Lehmann's bounds on three ¹Σ⁺ levels of LiHe₂H⁶⁺ (line with spacings R, 2R/3 and R, R = 1.25 bohr)

Two electrons move in the continuum around fixed nuclei: He(1), Li, H and He(2) lie on a line in that order, with spacings R, 2R/3 and R, where R = 1.25. In atomic units Ĥ = h₁ + h₂ + 1/r₁₂, with h = −∇²/2 − 2/r_He(1) − 3/r_Li − 1/r_H − 2/r_He(2). Energies omit the nuclear repulsion, 3/0.8333 + 2/1.25 + 6/1.25 + 2/2.0833 + 6/2.0833 + 4/3.3333 ≈ 15.040. The point group is C∞v, of whose rotations about the z axis only multiples of 45° are used to sort the states. In the sector ¹Σ⁺ (totally symmetric), the levels are E₀ ≤ E₁ ≤ …, with each multiplet counted once. Enclose the lowest few together.

Energy bounds are rounded outwards (lower ones and ρ down, upper ones up), and certified gaps are rounded up. Heights above E₀ and their percentages come from the printed bounds.

The states of h below −1.51 are counted by the eigenvalues above 1 of its Birman–Schwinger kernel. Expanding that in 2024 Sturmians, with a bound on the rest, shows that eigenvalue number 29 is at most 0.985, so there are only 28: 10×σ + 5×π + 3×δ + φ. Gaussian orbitals |i⟩ approximate those, and 2×π + 3×σ more allow for correlation. Bounds on their residuals prove h ≥ Σ eᵢ|i⟩⟨i| − 1.51(1 − P), where P projects on all 35. These are the main ones used below, with their radius about the centre of charge, their mean inverse distance from each kind of centre (which shows where they sit) and their e:

orbital | √⟨r²⟩ | ⟨1/r_He(1)⟩ | ⟨1/r_Li⟩ | ⟨1/r_H⟩ | ⟨1/r_He(2)⟩ | e
1σ | 0.647 | 0.81 | 3.00 | 1.24 | 0.49 | −8.289
2σ | 1.44 | 1.46 | 0.91 | 1.00 | 0.68 | −5.471
3σ | 1.66 | 0.98 | 0.83 | 0.86 | 1.32 | −5.004
4σ | 1.6 | 0.57 | 1.00 | 1.17 | 1.26 | −3.840
5σ | 1.8 | 0.75 | 0.78 | 0.75 | 0.42 | −3.128
6σ | 2.6 | 0.73 | 0.56 | 0.43 | 0.35 | −2.442

Without repulsion a configuration has its bare energy, the sum of its e. A state with an electron outside P is only known to lie above −8.289 − 1.51 = −9.799, a ceiling on every bound from these orbitals. Bazley's projection restores part of the repulsion: by Cauchy–Schwarz, 1/r₁₂ is at least the operator that is (Q r₁₂ Q)⁻¹ on a set Q of configurations and 0 elsewhere, so that replacement lowers every level.

Alone in Q, a configuration is lifted by 1/⟨r₁₂⟩, which is less than its true ⟨1/r₁₂⟩, while the others stay at their bare energies. The lowest few are:

sector | configuration | bare | ⟨r₁₂⟩ | bare + 1/⟨r₁₂⟩ | ⟨1/r₁₂⟩
¹Σ⁺ | (1σ)² | −8.289 − 8.289 = −16.578 | 0.7278 | −15.20 | 1.88
¹Σ⁺ | 1σ 2σ | −8.289 − 5.471 = −13.760 | 1.300 | −12.99 | 0.984
¹Σ⁺ | 1σ 3σ | −8.289 − 5.004 = −13.293 | 1.720 | −12.71 | 0.792
¹Σ⁺ | 1σ 4σ | −8.289 − 3.840 = −12.129 | 1.648 | −11.52 | 0.956
¹Σ⁺ | 1σ 5σ | −8.289 − 3.128 = −11.417 | 1.685 | −10.82 | 0.769
¹Σ⁺ | (2σ)² | −5.471 − 5.471 = −10.942 | 1.678 | −10.35 | 0.926
¹Σ⁺ | 1σ 6σ | −8.289 − 2.442 = −10.731 | 2.380 | −10.31 | 0.553

That projection supplies a ρ ≤ Eₙ. Take the lowest n Ritz functions ψ of K correlated Gaussians, with upper bounds λ and residuals r = (Ĥ − λ)ψ. If their matrix of (Ĥ − x)(Ĥ − ρ) has k negative eigenvalues, then at least k levels lie between x and ρ, so Eₙ₋ₖ > x. That is Lehmann's bound. Even with half its kinetic energy, h is certified to stay above −14.5. So with T the electrons' kinetic energy and any s > 0, Ĥ + c ≥ (T + s)/2 for c = 29 + s/2. Dividing the product by Ĥ + c gives a weighted bound, in which (ρ + c)μ takes the place of ‖r‖² when x is near λ, for a certified μ ≥ 2⟨r|(T + s)⁻¹|r⟩. For comparison, "one by one" estimates the gap from applying that to single functions from the top down, each taking as its ρ the better of the result for the level above and Bazley's bound on it.

¹Σ⁺ has 13·14/2 (σ⊗σ) + 7·8/2 (π⊗π) + 3·4/2 (δ⊗δ) + 1·2/2 (φ⊗φ) = 126 configurations. With Q made from the lowest orbitals:

orbitals | size of Q | E₀ ≥ | E₁ ≥ | E₂ ≥ | E₃ ≥
1 | 1 | −15.205 | −13.760 | −13.293 | −12.129
2 | 3 | −15.197 | −13.293 | −12.989 | −12.129
3 | 6 | −15.165 | −12.992 | −12.639 | −12.129
5 | 7 | −15.157 | −12.992 | −12.639 | −12.129
7 | 16 | −15.113 | −12.955 | −12.626 | −11.390
12 | 25 | −15.109 | −12.944 | −12.612 | −11.388
18 | 47 | −15.091 | −12.942 | −12.603 | −11.358
28 | 77 | −15.089 | −12.938 | −12.597 | −11.352
31 | 94 | −15.053 | −12.933 | −12.588 | −11.351
35 | 126 | −14.994 | −12.922 | −12.568 | −11.276

Take n = 3, ρ = −11.276, s = 10 and c = 34. In brackets is each Ritz value's gap to its weighted lower bound, with both rounded outwards:

K | λ₀ | λ₁ | λ₂ | seconds
12 | −14.743 (1.553) | −12.737 (2.958) | −12.328 (3.033) | 0.2
24 | −14.810 (0.329) | −12.830 (1.099) | −12.441 (1.404) | 0.5
48 | −14.832 (0.057) | −12.866 (0.295) | −12.483 (0.413) | 1.4
96 | −14.835 (0.013) | −12.875 (0.042) | −12.493 (0.066) | 4.3
192 | −14.8362 (0.0013) | −12.8763 (0.0053) | −12.4950 (0.0079) | 15
384 | −14.83628 (0.00016) | −12.87653 (0.00054) | −12.49521 (0.00083) | 67

At K = 384, the certified gaps compare with the estimates from the matrix's diagonal alone:

level | ‖r‖²/(ρ − λ) | unweighted gap | μ(ρ + c)/(ρ − λ) | weighted gap | one by one
E₀ | 0.946/3.56028 ≈ 0.27 | 0.27 | 2.40×10⁻⁵·22.724/3.56028 ≈ 0.00015 | 0.00016 | 0.00026
E₁ | 0.689/1.60053 ≈ 0.43 | 0.44 | 3.68×10⁻⁵·22.724/1.60053 ≈ 0.00052 | 0.00054 | 0.0021
E₂ | 0.823/1.21921 ≈ 0.68 | 0.67 | 4.42×10⁻⁵·22.724/1.21921 ≈ 0.00082 | 0.00083 | 0.00082

level | leading configurations (uncertified) | best enclosure | height above E₀
E₀ | (1σ)² 96% | [−14.83644, −14.83628] | —
E₁ | 1σ 2σ 85%, 1σ 3σ 10% | [−12.87707, −12.87653] | [1.95921, 1.95991] (±0.018%)
E₂ | 1σ 3σ 83%, 1σ 2σ 11% | [−12.49604, −12.49521] | [2.34024, 2.34123] (±0.021%)